What an optimal T2′ certificate looks like

Example 1: the radical CH₄OP (SMILES C[P]O) with its C–P–O–H7 dihedral at 120°, in 6-31G

The radical CH₄OP (SMILES C[P]O), turned about its P–O bond so that the dihedral C–P–O–H7 is 120° (from 180°). Its nuclei are fixed at these points, in Å:
C 0.346 −0.369 −1.343
P −0.149 0.639 0.116
O −0.198 −0.638 1.162
H4 1.294 −0.866 −1.136
H5 0.45 0.279 −2.209
H6 −0.413 −1.127 −1.535
H7 0.408 −0.544 1.897
We keep 19 electrons in 32 localized ROHF/6-31G orbitals of the doublet, and freeze 14 core electrons. Filled in Hartree–Fock: 1 = σ(C–P), 2 = σ(C–H4), 3 = σ(C–H5), 4 = σ(C–H6), 5 = sp(P), 6 = σ(P–O), 7 = sp(O), 8 = p(O), 9 = σ(O–H7). Half filled: 10 = p(P). Empty: 11 = σ*(C–P), 12 = σ*(C–H4), 13 = σ*(C–H5), 14 = σ*(C–H6), 15 = σ*(P–O), 16 = σ*(O–H7). Outer (empty, and beyond the valence shells): 17–20 = s, px, py, pz on C; 21–24 = s, px, py, pz on P; 25–28 = s, px, py, pz on O; 29 = s on H4; 30 = s on H5; 31 = s on H6; 32 = s on H7.

H is the Hamiltonian in these orbitals, defined by its integrals rounded to doubles, and E₀ is its lowest doublet energy, in this finite basis and not the continuum. Energies are in millihartree, measured from the Hartree–Fock energy, rounded to −455.67132 hartree. Hartree–Fock means the solution that our iterations reach, which need not be the lowest. Bounds are proved, rounding errors included, and other numbers are only computed. The bounds are rounded outwards, and the windows between them come from the printed numbers. A solve can stop short of its optimum, usually by under 0.1 millihartree, so two solves of the same program can differ slightly.

A lower bound L comes from a semidefinite program that writes H − L as a sum of squares, plus terms that vanish at this electron number and spin. The P, Q and G conditions supply the squares O†O in which O is a sum of terms a_p a_q (P), of terms a†_p a†_q (Q), or of terms a†_p a_q and a constant (G). The T2′ condition supplies (C + u)†(C + u) + (C + v)(C + v)†, whose three-body parts cancel. Here C is a sum of cubic terms a†_p a_q a_r, and u and v are sums of single annihilators. We take the state with S_z = S, and use the terms of T2′ that change S_z by ½. The dual program minimizes the energy over one- and two-electron density matrices that give the vanishing terms a zero mean and no allowed square a negative one. No real state need have these relaxed density matrices. A square's mean is a quadratic form in its coefficients, so each condition says that this form's matrix has no negative eigenvalue. To write it, we normal-order the terms with respect to Hartree–Fock, and count distinct products of spin-orbital operators as orthonormal.

An upper bound comes from a trial state, for which we try two or more choices of orbitals and starting point, suggested by a rough solve with T2′, and keep the most promising. Apart from the bound, we compute the state's second-order perturbation correction, from a random sample of its terms if there are too many to sum. After the rough solve, each solve starts near the trial state's density matrices or from an earlier solution, so a relaxed value that hardly affects the lower bound can stay too close to the trial state's.

A selected-CI trial state of about 1.9 million determinants in localized orbitals gives E₀ ≤ −287.3, and second-order perturbation theory would lower its energy by 5.1. P, Q and G give E₀ ≥ −379.2, so the window between the bounds is 91.9 wide. Adding T2′ gives E₀ ≥ −295.2, a window of 7.9.

Where the energy is. The pair energy of two occupied orbitals is the mean of the terms of H that move an electron from each into the empty orbitals.
pair (a selection) | in the trial state | relaxed, with P, Q and G | relaxed, with T2′ too
1,1: σ(C–P), σ(C–P) | −12.7 | −17.4 | −13.0
3,3: σ(C–H5), σ(C–H5) | −17.9 | −23.2 | −18.3
4,4: σ(C–H6), σ(C–H6) | −17.3 | −22.3 | −17.6
6,6: σ(P–O), σ(P–O) | −14.0 | −18.3 | −14.4
6,8: σ(P–O), p(O) | −14.6 | −17.3 | −15.1
9,9: σ(O–H7), σ(O–H7) | −19.0 | −23.6 | −19.3

Where the slack is. The certificate isn't unique, since a conserved quantity such as N̂ times an annihilator can be moved between C and u and v. We move all of those out of C, which makes its coefficients traceless. A block's weight is the sum of its squared coefficients, its rank counts its orthogonal squares that weigh over 1 millihartree, and its slack is the mean of its squares in the trial state. The slacks add up to the window, apart from rounding. With T2′, the ranks can depend on how many squares our solver starts with, and need not be what the optimum requires. With P, Q and G alone:
block | rank | weight | slack
same-spin P | 353 | 19000 | 6.23
opposite-spin P | 430 | 23000 | 11.12
same-spin Q | 10 | 350 | 0.71
opposite-spin Q | 33 | 2700 | 6.71
spin-conserving G | 358 | 40000 | 56.14
spin-flip G | 254 | 10000 | 10.79
With T2′:
block | rank | weight | slack
same-spin P | 130 | 3000 | 0.01
opposite-spin P | 145 | 7800 | 0.11
same-spin Q | 0 | under 1 | 0.00
opposite-spin Q | 4 | 340 | 0.06
spin-conserving G | 30 | 2600 | 1.05
spin-flip G | 24 | 320 | 0.00
T2′ | 70 | 43000 | 6.48

Dressed annihilators. The Hartree–Fock state is annihilated by a_s if s is empty and by a†_s if s is filled. So call a_s the leading term of s, in u if s is empty and in v if it is filled. Let Z be the Gram matrix of the T2′ squares' coefficients, and let W be its block on the leading terms. Column s of Z W⁻¹ defines a square τ_s with the coefficient 1 on the leading term of s and 0 on the other leading terms. Here W is nearly singular, so in forming the τ_s we don't count the leading term of 10↓. With no repulsion, W could be f − μ on the empty orbitals and μ − f on the filled ones, for the Fock matrix f and a Fermi level μ. The table compares them, for the valence orbitals and one outer orbital of each type. It then gives, in thousandths, the trial state's mean of the leading term's square alone (n_s or 1 − n_s, for one spin), its mean of τ_s, and the mean of τ_s at the relaxed density matrices of P, Q and G, where a negative value is a violation. We start the solver with each W_ss near |f_ss − μ|. We stop it once the bound has settled, so a W_ss that hardly affects the bound can still be well off its optimal value.
orbital (a selection) | f_ss | W_ss | leading term alone | τ_s | τ_s, relaxed
1↑ σ(C–P) | −661 | 418 | 16.4 | 0.56 | −10.6
1↓ σ(C–P) | −643 | 325 | 17.5 | 0.70 | −7.4
2↑ σ(C–H4) | −675 | 425 | 13.7 | 0.39 | −7.8
2↓ σ(C–H4) | −666 | 357 | 14.5 | 0.50 | −9.4
3↑ σ(C–H5) | −672 | 427 | 14.0 | 0.41 | −8.6
3↓ σ(C–H5) | −671 | 359 | 13.9 | 0.44 | −7.8
4↑ σ(C–H6) | −670 | 422 | 13.7 | 0.39 | −7.8
4↓ σ(C–H6) | −662 | 353 | 14.5 | 0.49 | −9.2
5↑ sp(P) | −600 | 424 | 13.0 | 0.48 | −8.4
5↓ sp(P) | −522 | 246 | 16.3 | 0.70 | −5.2
6↑ σ(P–O) | −947 | 657 | 14.7 | 0.44 | −6.4
6↓ σ(P–O) | −939 | 573 | 14.5 | 0.49 | −6.5
7↑ sp(O) | −755 | 435 | 9.0 | 0.39 | −4.2
7↓ sp(O) | −735 | 371 | 11.6 | 0.62 | −6.2
8↑ p(O) | −531 | 237 | 10.9 | 0.50 | −2.2
8↓ p(O) | −518 | 165 | 14.5 | 0.86 | 2.4
9↑ σ(O–H7) | −941 | 653 | 13.3 | 0.29 | −5.4
9↓ σ(O–H7) | −932 | 587 | 14.0 | 0.35 | −6.8
10↑ p(P) | −335 | 134 | 10.1 | 0.60 | 2.9
10↓ p(P) | 74 | 7 | 13.4 | – | –
11↑ σ*(C–P) | 370 | 197 | 19.4 | 0.70 | −14.4
11↓ σ*(C–P) | 392 | 294 | 17.3 | 0.49 | −11.4
12↑ σ*(C–H4) | 622 | 414 | 11.0 | 0.28 | −3.6
12↓ σ*(C–H4) | 627 | 489 | 10.7 | 0.23 | −3.1
13↑ σ*(C–H5) | 627 | 420 | 10.9 | 0.27 | −3.4
13↓ σ*(C–H5) | 627 | 490 | 10.9 | 0.24 | −3.4
14↑ σ*(C–H6) | 625 | 418 | 11.0 | 0.28 | −3.7
14↓ σ*(C–H6) | 630 | 491 | 10.7 | 0.23 | −3.1
15↑ σ*(P–O) | 306 | 131 | 19.8 | 0.99 | −10.0
15↓ σ*(P–O) | 329 | 240 | 17.7 | 0.54 | −8.9
16↑ σ*(O–H7) | 556 | 329 | 11.9 | 0.43 | −1.8
16↓ σ*(O–H7) | 561 | 413 | 11.8 | 0.26 | −2.2
17↑ outer s(C) | 1313 | 1108 | 0.9 | 0.06 | −0.3
18↑ outer px(C) | 779 | 621 | 2.7 | 0.15 | −1.6
21↑ outer s(P) | 440 | 313 | 3.4 | 0.18 | −1.0
22↑ outer px(P) | 446 | 335 | 4.1 | 0.17 | −1.0
25↑ outer s(O) | 1646 | 1385 | 3.2 | 0.11 | −1.0
26↑ outer px(O) | 1235 | 990 | 7.0 | 0.17 | −1.9
29↑ outer s(H4) | 899 | 716 | 1.4 | 0.08 | −0.1

Off the diagonal, for spin up:
orbitals (a selection) | f_st | W_st
6,7 (occupied) | −256 | 216
6,9 (occupied) | −234 | 196
7,9 (occupied) | −202 | 182
1,5 (occupied) | −155 | 140
13,30 (empty) | 403 | 340
12,29 (empty) | 399 | 337
14,31 (empty) | 398 | 336
16,32 (empty) | 388 | 326

Double excitations. If the state has the amplitude t on the excitation i↑ j↓ → a↑ b↓, then to first order τ_a needs the term −t a†_b↓ a_j↓ a_i↑ and τ_i the term t a†_j↓ a_b↓ a_a↑, in order to vanish on it. First-order perturbation theory with the diagonal of f gives t = −(ai|bj)/Δ, where Δ = f_aa + f_bb − f_ii − f_jj. The trial state's counterpart is ⟨a†_a↑ a†_b↓ a_j↓ a_i↑⟩.
i,j → a,b (a selection) | (ai|bj) | Δ | first-order t | trial state | coefficient in τ_a | in τ_i
1,1 → 11,11: σ(C–P), σ(C–P) → σ*(C–P), σ*(C–P) | 120 | 2066 | −0.058 | −0.080 | 0.083 | −0.078
2,2 → 29,29: σ(C–H4), σ(C–H4) → outer s(H4), outer s(H4) | 73 | 3141 | −0.023 | −0.025 | 0.023 | −0.020
3,3 → 13,13: σ(C–H5), σ(C–H5) → σ*(C–H5), σ*(C–H5) | 156 | 2597 | −0.060 | −0.082 | 0.078 | −0.069
3,3 → 30,30: σ(C–H5), σ(C–H5) → outer s(H5), outer s(H5) | 74 | 3130 | −0.024 | −0.026 | 0.024 | −0.021
4,4 → 14,14: σ(C–H6), σ(C–H6) → σ*(C–H6), σ*(C–H6) | 154 | 2587 | −0.060 | −0.081 | 0.078 | −0.068
4,4 → 31,31: σ(C–H6), σ(C–H6) → outer s(H6), outer s(H6) | 73 | 3144 | −0.023 | −0.025 | 0.022 | −0.020
5,5 → 11,11: sp(P), sp(P) → σ*(C–P), σ*(C–P) | 40 | 1884 | −0.021 | −0.030 | 0.035 | −0.037
5,5 → 15,15: sp(P), sp(P) → σ*(P–O), σ*(P–O) | 59 | 1757 | −0.034 | −0.054 | 0.056 | −0.063
6,6 → 15,15: σ(P–O), σ(P–O) → σ*(P–O), σ*(P–O) | 126 | 2521 | −0.050 | −0.062 | 0.052 | −0.067
6,8 → 15,10: σ(P–O), p(O) → σ*(P–O), p(P) | 30 | 1845 | −0.016 | −0.022 | 0.017 | −0.021
6,9 → 15,16: σ(P–O), σ(O–H7) → σ*(P–O), σ*(O–H7) | −67 | 2746 | 0.024 | 0.023 | −0.018 | 0.025
7,7 → 27,27: sp(O), sp(O) → outer py(O), outer py(O) | 71 | 4017 | −0.018 | −0.022 | 0.023 | −0.017
8,8 → 26,26: p(O), p(O) → outer px(O), outer px(O) | 79 | 3534 | −0.022 | −0.024 | 0.026 | −0.021
9,6 → 16,15: σ(O–H7), σ(P–O) → σ*(O–H7), σ*(P–O) | −67 | 2765 | 0.024 | 0.022 | −0.016 | 0.022
9,9 → 16,16: σ(O–H7), σ(O–H7) → σ*(O–H7), σ*(O–H7) | 182 | 2990 | −0.061 | −0.076 | 0.061 | −0.071
10,1 → 11,10: p(P), σ(C–P) → σ*(C–P), p(P) | −18 | 1422 | 0.013 | 0.026 | −0.028 | 0.025
10,5 → 15,10: p(P), sp(P) → σ*(P–O), p(P) | 14 | 1237 | −0.011 | −0.022 | 0.024 | −0.025
10,5 → 22,21: p(P), sp(P) → outer px(P), outer s(P) | 34 | 1772 | −0.019 | −0.023 | 0.024 | −0.017

Other terms. These are the largest coefficients of a†_p↓ a_q↓ a_r↑ in some of the τ_s for spin up. Before each we give the integral (sr|pq), to which its product with a†_s contributes.

τ_1, led by σ(C–P):
p,q,r | (sr|pq) | coefficient
5,5,11: sp(P), sp(P), σ*(C–P) | −77 | 0.13
13,13,11: σ*(C–H5), σ*(C–H5), σ*(C–P) | 113 | −0.12
14,14,11: σ*(C–H6), σ*(C–H6), σ*(C–P) | 111 | −0.12
12,12,11: σ*(C–H4), σ*(C–H4), σ*(C–P) | 112 | −0.12
3,3,11: σ(C–H5), σ(C–H5), σ*(C–P) | 107 | −0.11
4,4,11: σ(C–H6), σ(C–H6), σ*(C–P) | 106 | −0.11
2,2,11: σ(C–H4), σ(C–H4), σ*(C–P) | 105 | −0.11
20,20,11: outer pz(C), outer pz(C), σ*(C–P) | 86 | −0.11

τ_4, led by σ(C–H6):
p,q,r | (sr|pq) | coefficient
31,31,4: outer s(H6), outer s(H6), σ(C–H6) | 488 | −0.19
31,14,31: outer s(H6), σ*(C–H6), outer s(H6) | −73 | 0.16
31,31,14: outer s(H6), outer s(H6), σ*(C–H6) | −114 | 0.16
14,14,4: σ*(C–H6), σ*(C–H6), σ(C–H6) | 625 | −0.15
4,4,4: σ(C–H6), σ(C–H6), σ(C–H6) | 668 | −0.11
31,14,14: outer s(H6), σ*(C–H6), σ*(C–H6) | −33 | 0.11
14,4,14: σ*(C–H6), σ(C–H6), σ*(C–H6) | 154 | −0.09
14,31,4: σ*(C–H6), outer s(H6), σ(C–H6) | 123 | −0.08

τ_11, led by σ*(C–P):
p,q,r | (sr|pq) | coefficient
5,5,1: sp(P), sp(P), σ(C–P) | −77 | −0.13
5,5,5: sp(P), sp(P), sp(P) | 27 | 0.12
3,3,1: σ(C–H5), σ(C–H5), σ(C–P) | 107 | 0.11
13,13,1: σ*(C–H5), σ*(C–H5), σ(C–P) | 113 | 0.11
4,4,1: σ(C–H6), σ(C–H6), σ(C–P) | 106 | 0.11
2,2,1: σ(C–H4), σ(C–H4), σ(C–P) | 105 | 0.11
14,14,1: σ*(C–H6), σ*(C–H6), σ(C–P) | 111 | 0.11
12,12,1: σ*(C–H4), σ*(C–H4), σ(C–P) | 112 | 0.11

τ_15, led by σ*(P–O):
p,q,r | (sr|pq) | coefficient
5,15,5: sp(P), σ*(P–O), sp(P) | 59 | 0.16
6,6,15: σ(P–O), σ(P–O), σ*(P–O) | 529 | 0.15
15,15,15: σ*(P–O), σ*(P–O), σ*(P–O) | 457 | 0.15
5,5,15: sp(P), sp(P), σ*(P–O) | 388 | 0.13
32,16,32: outer s(H7), σ*(O–H7), outer s(H7) | 2 | −0.13
16,9,32: σ*(O–H7), σ(O–H7), outer s(H7) | −9 | −0.12
7,7,7: sp(O), sp(O), sp(O) | 25 | 0.12
8,8,6: p(O), p(O), σ(P–O) | −164 | −0.11

How the squares rebuild H. The term a†_s↑ a†_p↓ a_q↓ a_r↑ has the coefficient (sr|pq) in H. The T2′ squares supply it through products of a cubic term with a single operator from u or v, which can carry any of the four indices, and through products of two cubic terms. Up to rounding, the parts in each row add up to the integral.
integral (a selection) | value | single s | single r | single p | single q | two cubic terms | P | Q and G
(2,29|12,29) | −73 | −15 | −22 | 1 | −25 | 2 | −13 | −1
(3,13|3,13) | 156 | 29 | 36 | 23 | 42 | −2 | 13 | 17
(3,30|13,30) | −74 | −15 | −21 | 1 | −26 | 2 | −14 | −1
(5,10|5,10) | 78 | 41 | 3 | 27 | 2 | 1 | 0 | 3
(5,10|21,22) | 49 | 30 | 8 | 1 | 2 | 7 | 0 | 1
(6,8|6,8) | 65 | 14 | 7 | 13 | 5 | 4 | 0 | 22
(7,8|7,8) | 86 | 15 | 7 | 13 | 6 | 2 | 0 | 44
(9,16|9,16) | 182 | 44 | 29 | 38 | 35 | 0 | 10 | 27
(14,31|14,31) | 84 | −3 | −8 | −2 | −6 | −6 | 110 | 0
(16,32|16,32) | 95 | −4 | 5 | −3 | 5 | −10 | 100 | 1

Example 2: the radical C₂H₅OSi (SMILES [CH2]C(=O)[SiH3]) with its C2–Si bond stretched to 4.15 Å, in the valence orbitals of 6-31G

The definitions and methods carry over from above, with every symbol now referring to this example.

The radical C₂H₅OSi (SMILES [CH2]C(=O)[SiH3], with its heavy atoms numbered from the left), with its C2–Si bond stretched from 1.99 to 4.15 Å. Its nuclei are fixed at these points, in Å:
C1 −0.045 −0.856 −2.377
C2 −0.081 0.249 −1.619
O −0.042 1.469 −1.771
Si 0.055 −0.316 2.49
H5 0.337 −0.796 −3.384
H6 −0.25 −1.832 −1.983
H7 1.381 0.176 2.845
H8 −1.021 0.509 3.025
H9 −0.133 −1.74 2.769
We keep 23 electrons in 21 localized ROHF/6-31G valence orbitals of the doublet, freeze 16 core electrons and leave out everything beyond the span of the intrinsic atomic orbitals (built on a minimal ANO-RCC basis). Filled in Hartree–Fock: 1 = σ(C1–C2), 2 = π(C1–C2), 3 = σ(C1–H5), 4 = σ(C1–H6), 5 = σ(C2–O), 6 = π(C2–O), 7 = sp(O), 8 = p(O), 9 = σ(Si–H7), 10 = σ(Si–H8), 11 = σ(Si–H9). Half filled: 12 = sp(Si). Empty: 13 = σ*(C1–C2), 14 = π*(C1–C2), 15 = σ*(C1–H5), 16 = σ*(C1–H6), 17 = σ*(C2–O), 18 = π*(C2–O), 19 = σ*(Si–H7), 20 = σ*(Si–H8), 21 = σ*(Si–H9).

Energies are in millihartree, measured from the Hartree–Fock energy, rounded to −442.16571 hartree.

A selected-CI trial state of about 500,000 determinants in localized orbitals gives E₀ ≤ −256.2, and second-order perturbation theory would lower its energy by 0.65. P, Q and G give E₀ ≥ −331.3, so the window between the bounds is 75.1 wide. Adding T2′ gives E₀ ≥ −259.2, a window of 3.0.

Where the energy is.
pair (a selection) | in the trial state | relaxed, with P, Q and G | relaxed, with T2′ too
1,1: σ(C1–C2), σ(C1–C2) | −9.6 | −15.1 | −9.9
1,2: σ(C1–C2), π(C1–C2) | −17.2 | −21.1 | −17.4
2,2: π(C1–C2), π(C1–C2) | −20.3 | −22.0 | −20.4
3,3: σ(C1–H5), σ(C1–H5) | −14.2 | −18.8 | −14.3
4,4: σ(C1–H6), σ(C1–H6) | −14.4 | −18.8 | −14.5
5,5: σ(C2–O), σ(C2–O) | −10.3 | −13.3 | −10.5
5,6: σ(C2–O), π(C2–O) | −20.5 | −21.6 | −20.6
5,8: σ(C2–O), p(O) | −8.4 | −10.5 | −8.5
6,6: π(C2–O), π(C2–O) | −28.7 | −28.6 | −28.8
6,8: π(C2–O), p(O) | −15.4 | −20.2 | −15.6
9,9: σ(Si–H7), σ(Si–H7) | −12.6 | −14.9 | −12.6
11,11: σ(Si–H9), σ(Si–H9) | −12.5 | −14.8 | −12.6

Where the slack is. With P, Q and G alone:
block | rank | weight | slack
same-spin P | 19 | 1300 | 2.65
opposite-spin P | 36 | 2700 | 6.31
same-spin Q | 38 | 2400 | 2.75
opposite-spin Q | 67 | 6000 | 9.14
spin-conserving G | 127 | 20000 | 44.45
spin-flip G | 92 | 5100 | 9.67
With T2′:
block | rank | weight | slack
same-spin P | 0 | under 1 | 0.00
opposite-spin P | 7 | 550 | 0.03
same-spin Q | 4 | 120 | 0.00
opposite-spin Q | 16 | 2500 | 0.12
spin-conserving G | 16 | 1400 | 0.39
spin-flip G | 7 | 100 | 0.00
T2′ | 42 | 20000 | 2.40

Dressed annihilators. Here W is nearly singular, so in forming the τ_s we don't count the leading term of 2↓.
orbital | f_ss | W_ss | leading term alone | τ_s | τ_s, relaxed
1↑ σ(C1–C2) | −946 | 535 | 12.6 | 0.21 | −7.1
1↓ σ(C1–C2) | −945 | 510 | 12.6 | 0.23 | −7.6
2↑ π(C1–C2) | −427 | 91 | 35.1 | 1.28 | −6.7
2↓ π(C1–C2) | −427 | 68 | 35.1 | – | –
3↑ σ(C1–H5) | −723 | 386 | 12.2 | 0.19 | −7.4
3↓ σ(C1–H5) | −723 | 357 | 12.2 | 0.21 | −7.7
4↑ σ(C1–H6) | −708 | 365 | 11.0 | 0.15 | −5.7
4↓ σ(C1–H6) | −708 | 336 | 11.0 | 0.16 | −5.8
5↑ σ(C2–O) | −1256 | 809 | 10.8 | 0.16 | −1.8
5↓ σ(C2–O) | −1256 | 783 | 10.7 | 0.17 | −2.0
6↑ π(C2–O) | −562 | 204 | 48.7 | 0.55 | −5.7
6↓ π(C2–O) | −560 | 175 | 49.3 | 0.66 | −5.7
7↑ sp(O) | −894 | 483 | 2.7 | 0.15 | −0.6
7↓ sp(O) | −894 | 455 | 2.7 | 0.16 | −0.7
8↑ p(O) | −560 | 154 | 13.5 | 0.84 | −0.1
8↓ p(O) | −560 | 130 | 13.5 | 0.61 | −4.9
9↑ σ(Si–H7) | −585 | 273 | 12.2 | 0.05 | −2.7
9↓ σ(Si–H7) | −559 | 260 | 13.5 | 0.08 | −4.5
10↑ σ(Si–H8) | −584 | 275 | 12.2 | 0.05 | −2.7
10↓ σ(Si–H8) | −559 | 260 | 13.4 | 0.08 | −4.4
11↑ σ(Si–H9) | −584 | 273 | 12.2 | 0.05 | −2.8
11↓ σ(Si–H9) | −558 | 259 | 13.5 | 0.08 | −4.5
12↑ sp(Si) | −335 | 62 | 4.6 | 0.14 | −3.1
12↓ sp(Si) | 50 | 40 | 5.1 | 0.28 | −5.8
13↑ σ*(C1–C2) | 788 | 668 | 12.2 | 0.26 | −5.2
13↓ σ*(C1–C2) | 788 | 692 | 12.2 | 0.24 | −5.3
14↑ π*(C1–C2) | 231 | 195 | 48.0 | 0.78 | −29.0
14↓ π*(C1–C2) | 232 | 220 | 48.0 | 0.70 | −29.3
15↑ σ*(C1–H5) | 622 | 530 | 11.0 | 0.15 | −3.6
15↓ σ*(C1–H5) | 623 | 556 | 11.0 | 0.14 | −3.9
16↑ σ*(C1–H6) | 639 | 552 | 10.7 | 0.11 | −4.5
16↓ σ*(C1–H6) | 639 | 578 | 10.7 | 0.11 | −4.7
17↑ σ*(C2–O) | 747 | 601 | 13.6 | 0.20 | −6.5
17↓ σ*(C2–O) | 747 | 625 | 13.5 | 0.19 | −6.2
18↑ π*(C2–O) | 176 | 108 | 51.2 | 1.54 | −7.2
18↓ π*(C2–O) | 179 | 126 | 51.1 | 1.41 | −10.4
19↑ σ*(Si–H7) | 390 | 380 | 13.7 | 0.07 | −5.2
19↓ σ*(Si–H7) | 416 | 382 | 11.9 | 0.05 | −3.7
20↑ σ*(Si–H8) | 391 | 381 | 13.6 | 0.07 | −5.2
20↓ σ*(Si–H8) | 417 | 383 | 11.9 | 0.05 | −3.7
21↑ σ*(Si–H9) | 387 | 378 | 13.7 | 0.07 | −5.1
21↓ σ*(Si–H9) | 413 | 380 | 11.9 | 0.05 | −3.6

Off the diagonal, for spin up:
orbitals (a selection) | f_st | W_st
5,7 (occupied) | −312 | 289
1,3 (occupied) | −116 | 103
2,8 (occupied) | −111 | 85
1,4 (occupied) | −102 | 92
13,18 (empty) | −174 | −155
13,17 (empty) | 134 | 122
15,18 (empty) | −116 | −99
16,18 (empty) | 87 | 74

Double excitations.
i,j → a,b (a selection) | (ai|bj) | Δ | first-order t | trial state | coefficient in τ_a | in τ_i
1,1 → 13,13: σ(C1–C2), σ(C1–C2) → σ*(C1–C2), σ*(C1–C2) | 142 | 3467 | −0.041 | −0.053 | 0.051 | −0.054
1,2 → 13,14: σ(C1–C2), π(C1–C2) → σ*(C1–C2), π*(C1–C2) | 104 | 2393 | −0.043 | −0.051 | 0.051 | −0.060
2,2 → 14,14: π(C1–C2), π(C1–C2) → π*(C1–C2), π*(C1–C2) | 131 | 1317 | −0.099 | −0.146 | 0.135 | −0.228
2,8 → 14,14: π(C1–C2), p(O) → π*(C1–C2), π*(C1–C2) | −7 | 1450 | 0.005 | 0.029 | −0.033 | 0.051
3,3 → 15,15: σ(C1–H5), σ(C1–H5) → σ*(C1–H5), σ*(C1–H5) | 154 | 2691 | −0.057 | −0.086 | 0.078 | −0.062
4,4 → 16,16: σ(C1–H6), σ(C1–H6) → σ*(C1–H6), σ*(C1–H6) | 157 | 2694 | −0.058 | −0.086 | 0.075 | −0.066
5,5 → 17,17: σ(C2–O), σ(C2–O) → σ*(C2–O), σ*(C2–O) | 177 | 4006 | −0.044 | −0.055 | 0.046 | −0.067
5,6 → 17,18: σ(C2–O), π(C2–O) → σ*(C2–O), π*(C2–O) | 127 | 2742 | −0.046 | −0.050 | 0.043 | −0.072
6,5 → 18,17: π(C2–O), σ(C2–O) → π*(C2–O), σ*(C2–O) | 127 | 2741 | −0.046 | −0.050 | 0.047 | −0.057
6,6 → 18,18: π(C2–O), π(C2–O) → π*(C2–O), π*(C2–O) | 166 | 1477 | −0.112 | −0.163 | 0.134 | −0.183
6,8 → 18,14: π(C2–O), p(O) → π*(C2–O), π*(C1–C2) | −81 | 1530 | 0.053 | 0.052 | −0.046 | 0.067
8,5 → 14,17: p(O), σ(C2–O) → π*(C1–C2), σ*(C2–O) | −80 | 2794 | 0.029 | 0.031 | −0.038 | 0.038
8,6 → 14,18: p(O), π(C2–O) → π*(C1–C2), π*(C2–O) | −81 | 1530 | 0.053 | 0.053 | −0.070 | 0.067
8,8 → 14,14: p(O), p(O) → π*(C1–C2), π*(C1–C2) | 67 | 1583 | −0.042 | −0.043 | 0.052 | −0.072
9,9 → 19,12: σ(Si–H7), σ(Si–H7) → σ*(Si–H7), sp(Si) | 24 | 1584 | −0.015 | −0.026 | 0.022 | −0.026
9,9 → 19,19: σ(Si–H7), σ(Si–H7) → σ*(Si–H7), σ*(Si–H7) | 121 | 1950 | −0.062 | −0.098 | 0.087 | −0.078
11,11 → 21,12: σ(Si–H9), σ(Si–H9) → σ*(Si–H9), sp(Si) | 25 | 1579 | −0.016 | −0.027 | 0.023 | −0.026

Other terms.

τ_2, led by π(C1–C2):
p,q,r | (sr|pq) | coefficient
4,4,2: σ(C1–H6), σ(C1–H6), π(C1–C2) | 396 | −0.32
3,3,2: σ(C1–H5), σ(C1–H5), π(C1–C2) | 399 | −0.30
16,16,2: σ*(C1–H6), σ*(C1–H6), π(C1–C2) | 387 | −0.29
15,15,2: σ*(C1–H5), σ*(C1–H5), π(C1–C2) | 385 | −0.27
5,5,14: σ(C2–O), σ(C2–O), π*(C1–C2) | −123 | 0.27
17,17,14: σ*(C2–O), σ*(C2–O), π*(C1–C2) | −119 | 0.27
18,18,14: π*(C2–O), π*(C2–O), π*(C1–C2) | −104 | 0.24
2,14,14: π(C1–C2), π*(C1–C2), π*(C1–C2) | 131 | −0.23

τ_6, led by π(C2–O):
p,q,r | (sr|pq) | coefficient
7,7,18: sp(O), sp(O), π*(C2–O) | −208 | 0.19
6,18,18: π(C2–O), π*(C2–O), π*(C2–O) | 166 | −0.18
8,8,18: p(O), p(O), π*(C2–O) | −152 | 0.15
6,6,6: π(C2–O), π(C2–O), π(C2–O) | 578 | −0.13
1,1,18: σ(C1–C2), σ(C1–C2), π*(C2–O) | 107 | −0.13
18,6,18: π*(C2–O), π(C2–O), π*(C2–O) | 166 | −0.12
13,13,18: σ*(C1–C2), σ*(C1–C2), π*(C2–O) | 97 | −0.11
18,18,18: π*(C2–O), π*(C2–O), π*(C2–O) | 16 | −0.10

τ_12, led by sp(Si):
p,q,r | (sr|pq) | coefficient
12,12,12: sp(Si), sp(Si), sp(Si) | 385 | −0.65
20,20,12: σ*(Si–H8), σ*(Si–H8), sp(Si) | 315 | −0.46
19,19,12: σ*(Si–H7), σ*(Si–H7), sp(Si) | 315 | −0.46
21,21,12: σ*(Si–H9), σ*(Si–H9), sp(Si) | 315 | −0.46
10,10,12: σ(Si–H8), σ(Si–H8), sp(Si) | 310 | −0.43
9,9,12: σ(Si–H7), σ(Si–H7), sp(Si) | 310 | −0.43
11,11,12: σ(Si–H9), σ(Si–H9), sp(Si) | 311 | −0.43
11,12,11: σ(Si–H9), sp(Si), σ(Si–H9) | 26 | −0.27

τ_17, led by σ*(C2–O):
p,q,r | (sr|pq) | coefficient
5,5,17: σ(C2–O), σ(C2–O), σ*(C2–O) | 759 | 0.11
7,7,7: sp(O), sp(O), sp(O) | 62 | 0.07
17,17,17: σ*(C2–O), σ*(C2–O), σ*(C2–O) | 711 | 0.07
8,8,5: p(O), p(O), σ(C2–O) | −147 | −0.06
21,21,17: σ*(Si–H9), σ*(Si–H9), σ*(C2–O) | 112 | −0.06
7,7,5: sp(O), sp(O), σ(C2–O) | −155 | −0.06
11,11,17: σ(Si–H9), σ(Si–H9), σ*(C2–O) | 107 | −0.06
20,20,17: σ*(Si–H8), σ*(Si–H8), σ*(C2–O) | 114 | −0.06

How the squares rebuild H.
integral (a selection) | value | single s | single r | single p | single q | two cubic terms | P | Q and G
(2,8|2,14) | −38 | −1 | 1 | −1 | −34 | 1 | 0 | −5
(5,6|5,6) | 72 | 19 | 3 | 19 | 3 | 6 | 0 | 21
(5,6|17,18) | 43 | 6 | 5 | 18 | 10 | 3 | 0 | 1
(5,17|5,17) | 177 | 47 | 26 | 46 | 27 | −6 | 0 | 36
(6,7|18,7) | −57 | 2 | −16 | −6 | −13 | 1 | 0 | −25
(6,18|6,18) | 166 | 40 | 10 | 36 | 13 | 45 | 0 | 22
(7,8|7,8) | 103 | 2 | 1 | 1 | 1 | −3 | 0 | 102
(13,14|13,14) | 41 | 14 | 2 | 15 | 2 | 3 | 4 | 1
(17,18|17,18) | 46 | 17 | 3 | 18 | 3 | 3 | 1 | 1